Exactly solvable pieces for the spin-1 Heisenberg model on a 1/8-depleted body-centred cubic lattice, J = (1, 1, 1)

Spins 1 sit on an infinite body-centred cubic lattice with 1/8 of its sites removed. Its 3D cell has seven sites (A, B, C, D1 to D4), and D1(0,−1,0) is D1 shifted by (0,−1,0) cells. Each cell's 24 bonds form three symmetry classes:
class 1, J₁ = 1: A–D1, A–D1(0,−1,0), A–D2, A–D2(−1,0,0), A–D3, A–D3(0,−1,0), A–D4, A–D4(1,0,0) (making sheets)
class 2, J₂ = 1: B–D1, B–D1(1,0,0), B–D2, B–D2(0,1,0), B–D3, B–D3(1,0,0), B–D4(1,0,0), B–D4(1,1,0) (making sheets)
class 3, J₃ = 1: C–D1(0,0,1), C–D1(0,−1,1), C–D2, C–D2(−1,0,0), C–D3, C–D3(0,−1,0), C–D4(0,0,1), C–D4(1,0,1) (making sheets)
H = Σ J Sᵢ·Sⱼ counts each bond once, with ħ = 1. Bound the ground-state energy per site, e.

Decimal bounds are rounded outwards (lower ones down, upper ones up). Gaps and percentages come from the printed numbers.

Let cₖ be the mean of ⟨S·S⟩ over class k. The classes have 8/7, 8/7 and 8/7 bonds per site, so e = (8/7)c₁ + (8/7)c₂ + (8/7)c₃. An operator inequality on a small piece, averaged over its symmetry copies, constrains c₁, c₂ and c₃ in any state. Minimizing e under such constraints gives a lower bound. A piece's sites are numbered as listed, and a sum of spins shares its letter with its quantum number.

Single bonds allow −2 ≤ c₁, c₂, c₃ ≤ 1, so e ≥ −48/7, with the optimum c = (−2, −2, −2).

Stars.
(a) On the eight-arm star {A, D1, D2, D3, D4, D1(0,−1,0), D2(−1,0,0), D3(0,−1,0), D4(1,0,0)}, K = S₂+…+S₉ and T = S₁+K give S₁·K = (1/2)T(T+1) − (1/2)K(K+1) − 1, with minimum −9 at (K, T) = (8, 7) (next −8 at (7, 6), then −7 at (6, 5)). Its eight bonds of class 1 give 8c₁ ≥ −9, which the last optimum's −16 violates.
(b) The eight-arm star {B, D1, D2, D3, D1(1,0,0), D2(0,1,0), D3(1,0,0), D4(1,0,0), D4(1,1,0)} has the levels of (a). Its eight bonds of class 2 give 8c₂ ≥ −9, which the last optimum's −16 violates.
(c) The eight-arm star {C, D2, D3, D1(0,0,1), D2(−1,0,0), D3(0,−1,0), D4(0,0,1), D1(0,−1,1), D4(1,0,1)} has the levels of (a). Its eight bonds of class 3 give 8c₃ ≥ −9, which the last optimum's −16 violates.
By (a), (b) and (c), e = (1/7)(8c₁) + (1/7)(8c₂) + (1/7)(8c₃) ≥ −9/7 − 9/7 − 9/7 = −27/7, now at c = (−9/8, −9/8, −9/8).

Complete multipartite pieces.
(d) On the complete bipartite graph of 2 + 3 sites {D1, D4, A, B(−1,0,0), C(0,0,−1)}, K = S₁+S₂, L = S₃+S₄+S₅ and T = K+L give K·L = (1/2)T(T+1) − (1/2)L(L+1) − (1/2)K(K+1), with minimum −8 at (K, L, T) = (2, 3, 1) (next −6 at (2, 2, 0) and (2, 3, 2)). Its bonds 1–3, 2–3 (class 1), 1–4, 2–4 (class 2) and 1–5, 2–5 (class 3) give 2c₁ + 2c₂ + 2c₃ ≥ −8, which the last optimum's −27/4 satisfies.
They gain nothing, as c = (−9/8, −9/8, −9/8) still satisfies all 9 inequalities kept for these pieces. The others aren't listed here.

Trial states give upper bounds.
Put D1, D2, D3 and D4 down and A, B and C up in every cell. Then 8 of 8, 8 of 8 and 8 of 8 bonds are antiparallel, so c = (−1, −1, −1) and e ≤ −24/7 < −3.4285.
On each antiparallel bond, with i up and j down, now apply exp(−2iθ SˣᵢSʸⱼ), and write s = sin θ, u = cos θ. These gates commute, and a partner of spin S shortens a site's mean spin by u^(2S). Summing 2S over a site's partners gives m = 16 (A, B, C) and 12 (D1, D2, D3, D4). With g = uᵐ⁻¹, a gated bond's ⟨S·S⟩ is multiplied by gᵢgⱼ + s(gᵢ + gⱼ):
  c₁ = −u²⁶ − su¹¹ − su¹⁵
  c₂ = −u²⁶ − su¹¹ − su¹⁵
  c₃ = −u²⁶ − su¹¹ − su¹⁵
At s = 0.07, c ≈ (−1.073742, −1.073742, −1.073742) and e ≤ −3.6814.

Each row keeps the pieces above it, except in the last column. Gaps run from the exact fractions above to the −3.6814 of the gated state, relative to its magnitude.
pieces added | inequalities kept for these pieces (the strongest for each left side) | e ≥ | gap | e ≥ from these and single bonds
single bonds | 6 | −6.8572 | 86% | −6.8572
stars | 16 | −3.8572 | 4.8% | −3.8572
complete multipartite pieces | 9 | −3.8572 | 4.8% | −4.5715
The last column also rests on:
  for complete multipartite pieces, e = (4/7)(2c₁ + 2c₂ + 2c₃) ≥ −32/7
Of the inequalities kept in all rows together, 21 aren't printed above, as no bound in the table needs them.

So −3.8572 ≤ e ≤ −3.6814. The gated state leaves slack 0.4101 in (a), 0.4101 in (b) and 0.4101 in (c). Multiplied by 1/7, 1/7 and 1/7, that is 33%, 33% and 33% of the gap of 0.1758 (99% in all, owing to rounding). With e ≤ −3.6814, the inequalities above force −1.125 ≤ c₁ ≤ −0.971; −1.125 ≤ c₂ ≤ −0.971; −1.125 ≤ c₃ ≤ −0.971.